Gap at charge neutrality of a Dirac cone in a centred rectangular superlattice with plane group cm

In the infinite plane, H = σ·p + U + mσz with p = −i∇ and

U = −0.8 C₁ − 0.3 C₂
m = 0.2
C₁ = cos x cos y
C₂ = sin 2y

The coordinates are the phases of the reciprocal basis vectors b₁ and b₂, the second anticlockwise of the first, and energies are in units of ħ|b₁| times the cone's velocity. Reciprocal vectors G = (h, j) have integer entries with h + j even, and |G|² = h² + 1.5j². Number the bands in order as …, −1, 1, …, continuing from the bare cones. Bound Δ = min E₁(k) − max E₋₁(k). Γ is the point k = 0.

Bounds, including those on ‖W‖ and |k| below, are rounded outwards (lower ones down, upper ones up). Percentages and bounds on Δ come from the printed numbers.

Subdivision bounds the two entries of W = U + mσz: −0.76 ≤ 0.2 − 0.8 C₁ − 0.3 C₂ ≤ 1.16 and −1.16 ≤ −0.2 − 0.8 C₁ − 0.3 C₂ ≤ 0.76. So ‖W‖ ≤ 1.16.

H has no lowest level, so a truncated matrix A gives no bound by itself. In the window |E| < 0.95, and for |k| ≤ 1.021, an omitted wave keeps a margin d = |G| − 1.021 − 1.16 − 0.95. If every d is positive, the omitted block of H − E has an inverse between ±1/d, even while W is being switched on. So by the Schur complement, with N states kept, bands −1 and 1 lie between levels N/2 and N/2 + 1 of A − R and the same levels of A + R, where R = Σ W|p⟩⟨p|W/d over the omitted states. A bound counts only if it falls inside the window. Where a coarse search puts the edges:

states | least d | E₋₁ at (0, 0), in A | certified | E₁ at (0, 0), in A | certified
18 | (√10 − 1.021) − 2.11 ≈ 0.03 | −0.1717 | not both in the window | 0.1717 | not both in the window
46 | (√22 − 1.021) − 2.11 ≈ 1.56 | −0.17088 | [−0.17104, −0.17072] | 0.17088 | [0.17072, 0.17104]

In A, E₋₁ is too low with 18 states, and E₁ is too high with 18 states. The lattice's symmetries, with the spin turned to match and time reversed for each reflection, leave 1/2 of the zone, a polygon with corners (1, 0), (−1, 0), (1, 1/6), (0, 5/6) and (−1, 1/6).

k | bare cones | E₋₁ | E₁
(0, 0) | 0, 0 | [−0.172, −0.170] | [0.170, 0.172]
(1/2, 1/2) | −0.79, 0.79 | [−0.708, −0.705] | [0.705, 0.708]
(1, 0) | −1.00, 1.00 | [−0.827, −0.823] | [0.823, 0.827]
(1, 1/6) | −1.02, 1.02 | [−0.808, −0.804] | [0.804, 0.808]

A is affine in k. On a triangle, the top Ritz value of A + R in the centre's states up to band −1 is convex, and so greatest at a corner. Six triangles give E₋₁ ≤ −0.073:

corners | top Ritz value there
(−1/2, 1/24), (−1, 0), (−1, 1/6) | −0.471, −0.815, −0.792
(0, 1/12), (−1/2, 1/24), (−1, 1/6) | −0.073, −0.477, −0.741
(0, 1/12), (0, 5/6), (−1, 1/6) | −0.121, −0.600, −0.571
(1, 0), (−1, 0), (0, 1/12) | −0.111, −0.123, −0.185
(1, 0), (0, 5/6), (0, 1/12) | −0.516, −0.576, −0.120
(1, 0), (1, 1/6), (0, 5/6) | −0.692, −0.733, −0.405

For E₁, add to A − R a large multiple of the projector on the centre's states up to band −1. By its rank, the least eigenvalue is still at most the level that bounds E₁. That is concave, and so least at a corner. Six triangles give E₁ ≥ 0.072:

corners | least eigenvalue there
(−1/2, 1/24), (−1, 0), (−1, 1/6) | 0.471, 0.815, 0.792
(0, 1/12), (−1/2, 1/24), (−1, 1/6) | 0.072, 0.477, 0.739
(0, 1/12), (0, 5/6), (−1, 1/6) | 0.120, 0.596, 0.566
(1, 0), (−1, 0), (0, 1/12) | 0.101, 0.113, 0.185
(1, 0), (0, 5/6), (0, 1/12) | 0.510, 0.572, 0.119
(1, 0), (1, 1/6), (0, 5/6) | 0.690, 0.731, 0.399

Conversely, E₋₁ ≥ −0.17104 at Γ and E₁ ≤ 0.17104 there too, so Δ ≤ 0.34208. The slack is the distance to that, as a share of its size. Now bisect the worst cell repeatedly, each half keeping its parent's bound if that is better.

triangles | max E₋₁ ≤ | min E₁ ≥ | Δ ≥ | slack | time
6 + 6 | −0.073 | 0.072 | 0.145 | 58% | 46 ms
24 + 24 | −0.123 | 0.123 | 0.246 | 28% | 0.2 s
100 + 100 | −0.17062 | 0.17062 | 0.34124 | 0.25% | 1.0 s

So 0.34124 ≤ Δ ≤ 0.34208. Discarding the cells whose bounds rule them out puts the maximum within 0.032 of Γ and the minimum within 0.032 of Γ, up to symmetry.